Three charges: finding a lower bound with a short, complete proof

Particles 1 and 2 move with masses 1 and 4 and charges −1 and −1, around a fixed particle 3 of charge 4. The distances of 1 and 2 from 3 are a and b, and from each other u. Throughout, ∇² stands for Σ∇ᵢ²/mᵢ and ∇f·∇g for Σ∇ᵢf·∇ᵢg/mᵢ, summed over the moving particles. E is the ground-state energy. In units with ħ = 1, in which the Coulomb energy of unit charges at unit distance is 1,
  H = −∇²/2 + V, with V = −4/a − 4/b + 1/u.
A large variational calculation gives a computed E, which guides the searches but is not used in the proofs. The task is to prove a lower bound without a basis set, and to find an upper bound.

The configurations are |a − b| ≤ u ≤ a + b. The cosines of the triangle's angles at 1, 2 and 3 are c₁ = (a² + u² − b²)/(2au), c₂ = (b² + u² − a²)/(2bu) and c = (a² + b² − u²)/(2ab). The lowest state is unique and has no nodes, so it is a function of a, b and u. With Δ = ∇²,
  |∇a|² = 1, |∇b|² = 1/4, |∇u|² = 5/4, ∇a·∇b = 0, ∇a·∇u = c₁, ∇b·∇u = c₂/4, Δa = 2/a, Δb = 1/(2b), Δu = 5/(2u).

The local energy of φ = exp(−S) is
  W = Hφ/φ = V + ΔS/2 − |∇S|²/2.
For any state ψ of this form, integration by parts gives ⟨ψ|H − W|ψ⟩ = ∫|∇ψ − ψ∇φ/φ|²/2 ≥ 0, so E ≥ inf W (Barta's inequality). Here S must be finite inside the region. It may have cusps, but no kink across a surface, which would add a delta function to W. To be checked by hand, the proof must be short, so allow at most 60 terms in the numerator of W minus a constant, as one fraction in a, b and u. Limits are for ε → 0⁺. Proved bounds are rounded outwards, the window comes from the printed bounds, and its percentage is rounded up.

A beam search adds simple terms to S one at a time, within that limit, with constants sized from the variational calculation. At each step it keeps up to three forms of S, judged by their gap to the computed E and the length of the numerator, and in all it tries about 120. The steps below retrace the start of the winning form, and show in hindsight that all but the last fall short of the final bound. Each new term is compared with others that are picked afterwards, from those that do clearly worse, or from the best few of those that are too long for the search.

Start with S = αa + βb, for which
  W = (α − 4)/a + (β − 16)/(4b) + 1/u − α²/2 − β²/8.
A search over simple configurations finds a few that bound inf W from above.
  At a = 1/ε + ε, b = ε, u = 1/ε (particle 2 at 3, particle 1 far away, in line on the same side of 3), εW tends to C₁ = β/4 − 4, which must not be negative.
  At a = ε, b = 0.1, u = 0.1 + ε (particle 1 at 3, in line on opposite sides of 3), εW tends to C₂ = α − 4, which must not be negative.
  At a = 2/ε, b = 1/ε, u = 1/ε (both far away, in line on the same side of 3), W tends to W₁ = −α²/2 − β²/8.
So inf W ≤ W₁ + 14C₁ + 4C₂ = −α²/2 − β²/8 + 4α + 7β/2 − 72 = −79/2 − (α − 4)²/2 − (β − 14)²/8. Whatever the coefficients, that is at most −39.5.

Some candidates for a term γf, with all the coefficients optimized (computed):
  f | terms in the numerator | best γ | inf W
  a²/(1 + a + b + u) | 92 | no gain (meaning under about 1% of what is left to gain)
  (u − a)/(2 + a + u) | 62 | no gain
  ab/(a + b) | 16 | 0.64 | −38.3
Another candidate within the limit, ab/(a + b + u), does better at this step. But the winning form has f = ab/(a + b), for which Δf = a/(2b(a + b)) + 2b/(a(a + b)) − a/(a + b)² − 4b/(a + b)² + 5ab/(2(a + b)³), so that S = αa + βb + γab/(a + b).
The winning form has one more term, ln(0.5 + a), which raises inf W to about −37.7 (computed). But no short proof is found beyond this step, so stop here.
This step's optimum has α ≈ 3.56, β ≈ 15.4 and γ ≈ 0.642. To leave room to round the coefficients, aim for E ≥ −38.5.

Round the coefficients to fractions one at a time, optimizing the rest again. Repeat with larger denominators, and keep the shortest proof found. With S = 18a/5 + 77b/5 + 3ab/(5(a + b)),
  ∂S/∂a = 18/5 + 3b/(5(a + b)) − 3ab/(5(a + b)²) = 3(6a² + 12ab + 7b²)/(5(a + b)²)
  ∂S/∂b = 77/5 + 3a/(5(a + b)) − 3ab/(5(a + b)²) = (80a² + 154ab + 77b²)/(5(a + b)²)
  ∂S/∂u = 0
  ΔS = 36/(5a) + 77/(10b) + 3a/(10b(a + b)) + 6b/(5a(a + b)) − 3a/(5(a + b)²) − 12b/(5(a + b)²) + 3ab/(2(a + b)³)
Multiply W + 38.5 by D = 200abu(a + b)⁴, which is positive, one part at a time:
  D(V + 38.5) = 200a⁵b − 800a⁵u + 800a⁴b² − 4000a⁴bu + 1200a³b³ − 8000a³b²u + 800a²b⁴ − 8000a²b³u + 200ab⁵ − 4000ab⁴u − 800b⁵u + 7700a⁵bu + 30800a⁴b²u + 46200a³b³u + 30800a²b⁴u + 7700ab⁵u
  DΔS/2 = 800a⁵u + 3830a⁴bu + 7500a³b²u + 7400a²b³u + 3770ab⁴u + 840b⁵u
  D|∇S|²/2 = 36abu(6a² + 12ab + 7b²)² + abu(80a² + 154ab + 77b²)²
    = 7696a⁵bu + 29824a⁴b²u + 44244a³b³u + 29764a²b⁴u + 7693ab⁵u
  N = D(W + 38.5) = 200a⁵b + 800a⁴b² − 170a⁴bu + 1200a³b³ − 500a³b²u + 800a²b⁴ − 600a²b³u + 200ab⁵ − 230ab⁴u + 40b⁵u + 4a⁵bu + 976a⁴b²u + 1956a³b³u + 1036a²b⁴u + 7ab⁵u
Take out squares, and factors that can't be negative in any configuration:
  N = 10b³u(a − 2b)² + 10ab(17a³ + 50a²b + 61ab² + 19b³)(a + b − u) + 30a⁵b + 130a⁴b² + 90a³b³ + 10ab⁵ + 4a⁵bu + 976a⁴b²u + 1956a³b³u + 1036a²b⁴u + 7ab⁵u
In the final forms, every term is a product of squares and of factors that are nonnegative in the allowed ranges, so W ≥ −38.5 everywhere, and E ≥ −38.5.

For an upper bound, try ψ = P exp(−S), with S = αa + βb + γu and P a polynomial. With the parameters optimized (computed), a constant polynomial gives −36.66. Add up to three more terms, one at a time, for as long as each closes at least 5% of the gap to the computed E and leaves the working short.
For the first of them, eight candidates are tried. The best, and a few of those that do clearly worse, would give:
  bu: −36.658
  b: −36.658
  au: −36.658
  (a − b)²: −36.659
  u: −36.658
Keep (a − b)².
The other seven are tried for the next term, and are listed in the same way:
  b: −36.659
  a: −36.660
  u²: −36.662
  u: −36.663
  bu: −36.660
Keep u.
The other six are tried for the next term, and are listed in the same way:
  bu: −36.6646
  b: −36.6650
  u²: −36.6632
Keep b.

Take S = 29a/8 + 151b/10 + 3u/8 and P = 9 + 6(a − b)² + 7u − 7b. By the variational principle E ≤ ⟨WP² + |∇P|²/2⟩/⟨P²⟩, where ⟨X⟩ is the mean of X with weight exp(−2S). Here
  W = V + ΔS/2 − |∇S|²/2 = −3/(8a) − 9/(40b) + 47/(32u) − 450041/12800 − 87c₁/64 − 453c₂/320
  P² = 81 − 126b + 126u + 108a² − 216ab + 157b² − 98bu + 49u² − 84a²b + 84a²u + 168ab² − 168abu − 84b³ + 84b²u + 36a⁴ − 144a³b + 216a²b² − 144ab³ + 36b⁴
  |∇P|²/2 = 49(3 − c₂)/4 + 21a(1 + 4c₁ − c₂) − 21b(1 + 4c₁ − c₂) + 90a² − 180ab + 90b²
Put a = q + v, b = q + w and u = v + w. The volume element is proportional to (q + v)(q + w)(v + w), with q from 0 to ∞, v from 0 to ∞ and w from 0 to ∞. Every integrand is then a polynomial times an exponential, and ∫qⁿ exp(−kq) = n!/kⁿ⁺¹.
With the exact means, ⟨P²⟩ ≈ 146.18 and ⟨WP² + |∇P|²/2⟩ ≈ −5359.8, which proves E ≤ −36.66.

Together, −38.5 ≤ E ≤ −36.66, a window of 1.84. The continuum starts at −32, so the state is bound, and the window is at most 40% of its binding energy.